Boundary terms in a cluster bound for the infinite-U Hubbard model on the square lattice of plaquettes at n = 3/4

Spin-½ electrons move on an infinite two-dimensional lattice with sites A, B, C and D in each cell, and the operators c are projected so that no site is doubly occupied. Each cell's bonds, with the far end's cell offset in brackets, are of two types:
  α (in plaquettes): A–B, A–C, B–D, C–D, with t = 1
  β (between plaquettes): B–A(1,0), D–C(1,0), C–A(0,1), D–B(0,1), with t = 0.7
Each site has four bonds.

  H = −Σ_bonds t T_ij,

with T_ij = Σ_σ (c†_iσ c_jσ + h.c.) and n_i = n_i↑ + n_i↓. There are n = 3/4 electrons per site, or 3 per cell, and e is the ground-state energy per site.

Take the cluster A00 B00 C00 D00 A01 B01 C01, with sites numbered 1 to 7 in that order. Sites are named by position, so B10 is site B of cell (1,0). Which equalities between the means of equivalent operators raise its lower bound on e most, starting from equal weights?

Bounds are rounded outwards (lower ones down, upper ones up). Gaps and percentages come from the printed numbers.

Averaging a ground state over the lattice's symmetries keeps its energy and gives equivalent terms equal means. All sites are equivalent. So if a cluster operator h has the same total coefficient, for each type of term, as one cell of H − μ Σ n_i, then 4e − 3μ = ⟨h⟩, which is at least the lowest level λ of h over all sectors of particle number and Sᶻ. Each bound has its own best μ, and a cluster's means refer to a mixture of the lowest states of h with the right density. The cluster has the bonds α 12 13 24 34 56 57, β 35 46. Equal weights give
  h = −(2/3)(T_12 + T_13 + T_24 + T_34 + T_56 + T_57) − 1.4(T_35 + T_46) − μ[(4/7)(n_1 + n_2 + n_3 + n_4 + n_5 + n_6 + n_7)],
and e ≥ −0.8065 at μ ≈ 2.25. The largest sector has 210 states. Some of the means that should agree are (uncertified)
  T_12 0.140, T_13 0.333, T_24 0.373, T_34 0.375, T_56 0.439, T_57 0.290;
  n_1 0.913, n_2 0.903, n_3 0.627, n_4 0.603, n_5 0.610, n_6 0.650, n_7 0.944.

Upper bounds come from trial states. Uncorrelated sites, filled at random, have energy 0. A Fermi sea with one fixed spin direction on each site (a net spin of 0.38 per site) gives e ≤ −0.5698. Separate strips holding 7/8 of the bonds, in matrix-product states of bond dimension 50, give e ≤ −0.5511. A gap is the distance from a lower bound to −0.5698, relative to the energy 0.5698 gained over the uncorrelated sites.

If operators F and G are equivalent in the lattice, a multiple of F − G may be added to h, and the best one forces ⟨F⟩ = ⟨G⟩. We write S_i for the spin at i and S_ij = ½ c†_i σ c_j + h.c. (σ being the Pauli matrices). For the five types of operator whose means disagree most, among simple ones on up to three orbitals, imposing just the most violated relation gives
  n_1 n_2 − n_3 n_4, with mean 0.469: e ≥ −0.7762;
  n_7 − n_4, with mean 0.341: e ≥ −0.7613;
  n_7 T_56 − n_3 T_12, with mean 0.314: e ≥ −0.7902;
  T_56 − T_12, with mean 0.299: e ≥ −0.7957;
  S_1·S_2 − S_5·S_6, with mean 0.276: e ≥ −0.8058.
Each step below makes such trials and keeps the best, reoptimizing all coefficients. An arrow is a translation, and ~ another symmetry.
step | F | G | their sites | ⟨F⟩, ⟨G⟩ before | both after | lower bound | its rise as a share of the starting gap
1 | n_7 | n_4 | C01 ~ D00 | 0.944, 0.603 | 0.762 | −0.7613 | 19%
2 | n_1 | n_5 | A00 → A01 | 0.891, 0.617 | 0.724 | −0.7397 | 9.1%
3 | n_2 n_4 | n_1 n_3 | B00 D00 ~ A00 C00 | 0.644, 0.422 | 0.530 | −0.7295 | 4.3%
4 | T_57 | T_34 | A01 C01 ~ C00 D00 | 0.460, 0.292 | 0.381 | −0.7248 | 2.0%
5 | S_3·S_24 | S_4·S_12 | C00 B00 D00 ~ D00 A00 B00 | 0.038, −0.130 | −0.018 | −0.7210 | 1.6%
6 | n_1 n_5 | n_3 n_7 | A00 A01 ~ C00 C01 | 0.598, 0.492 | 0.544 | −0.7180 | 1.3%
7 | T_37 | T_26 | C00 C01 ~ B00 B01 | −0.017, −0.230 | −0.193 | −0.7178 | 0.1%
8 | n_4 T_12 | n_4 T_13 | D00 A00 B00 ~ D00 A00 C00 | 0.383, 0.305 | 0.336 | −0.7162 | 0.7%
9 | n_2 T_46 | n_7 T_35 | B00 D00 B01 ~ C01 C00 A01 | 0.451, 0.374 | 0.404 | −0.7150 | 0.5%
10 | S_7·S_56 | S_3·S_12 | C01 A01 B01 → C00 A00 B00 | 0.029, −0.051 | −0.037 | −0.7148 | 0.1%
11 | n_2 S_1·S_3 | n_6 S_5·S_7 | B00 A00 C00 → B01 A01 C01 | 0.051, −0.060 | 0.046 | −0.7141 | 0.3%
12 | n_3 T_25 | n_6 T_47 | C00 B00 A01 ~ B01 D00 C01 | 0.017, −0.058 | −0.006 | −0.7137 | 0.2%
13 | n_2 S_1·S_3 | n_7 S_5·S_6 | B00 A00 C00 ~ C01 A01 B01 | 0.055, −0.014 | 0.021 | −0.7132 | 0.2%
14 | n_5 T_67 | n_2 T_14 | A01 B01 C01 ~ B00 A00 D00 | −0.079, −0.179 | −0.124 | −0.7129 | 0.1%
15 | n_7 T_23 | n_2 T_67 | C01 B00 C00 ~ B00 B01 C01 | −0.006, −0.062 | −0.039 | −0.7123 | 0.3%

At step 4 the largest mismatch, 0.183 between S_3·S_4 and S_5·S_7, would have gained 0.0002, against 0.0047 for the one kept. Steps 3, 5, 6, 7, 8, 9, 10, 11, 12, 13, 14 and 15 bring in operators that h did not contain. Rounded to three decimals, the final certificate, at μ = 1.922, adds to h
  1.274(n_7 − n_4) + 0.726(n_1 − n_5) + 0.591(n_2 n_4 − n_1 n_3) + 0.291(T_57 − T_34) + 0.218(S_3·S_24 − S_4·S_12) + 0.3(n_1 n_5 − n_3 n_7) + 0.02(T_37 − T_26) + 0.244(n_4 T_12 − n_4 T_13) + 0.121(n_2 T_46 − n_7 T_35) + 0.064(S_7·S_56 − S_3·S_12) + 0.01(n_2 S_1·S_3 − n_6 S_5·S_7) + 0.063(n_3 T_25 − n_6 T_47) + 0.046(n_2 S_1·S_3 − n_7 S_5·S_6) + 0.076(n_5 T_67 − n_2 T_14) + 0.094(n_7 T_23 − n_2 T_67).
With 0, 1, 2, … electrons the lowest levels are about 0.00, −4.04, −6.91, −8.00, −8.56, −8.615, −8.615, −7.74. The proved minimum gives e ≥ [−8.6152 + 1.922 × 3]/4 = −0.7123.

Optimizing the weights of H's terms imposes 12 relations and gives −0.7151. Whole families add to that:
family | more relations | lower bound | share of that gap closed
+ S_k·S_ij | 67 | −0.6998 | 11%
+ n_k S_i·S_j | 67 | −0.7047 | 7.2%
+ n_k T_ij | 67 | −0.7067 | 5.8%
+ S_i·S_j | 13 | −0.7116 | 2.4%
+ T_ij | 7 | −0.7136 | 1.0%
+ n_i n_j | 13 | −0.7141 | 0.7%
+ n_k n_i n_j | 22 | −0.7141 | 0.7%
+ the families on up to two orbitals together | 33 | −0.7104 | 3.2%
The single families' largest mismatches at the optimized weights are S_6·S_57 0.030 against S_4·S_12 −0.162; n_1 S_3·S_4 0.059 against n_4 S_1·S_3 −0.078; n_3 T_15 −0.043 against n_5 T_37 −0.237; S_5·S_6 0.073 against S_1·S_3 −0.137; T_15 −0.018 against T_37 −0.215; n_2 n_3 0.553 against n_6 n_7 0.545; n_2 n_3 n_7 0.382 against n_2 n_6 n_7 0.367.

The gap 0.1406 of the bound −0.7104 splits among the terms of H by the difference of their uncertified means:
term | coefficient per site | mean in the bound | in the best trial state | part of the gap
T_ij on α bonds | −1 | 0.3905 | 0.4019 | −0.011
T_ij on β bonds | −0.7 | 0.4569 | 0.2400 | 0.152

Result: −0.6998 ≤ e ≤ −0.5698, a gap of 23%. The lower bound comes from adding the family S_k·S_ij, by a separate certificate that is not shown.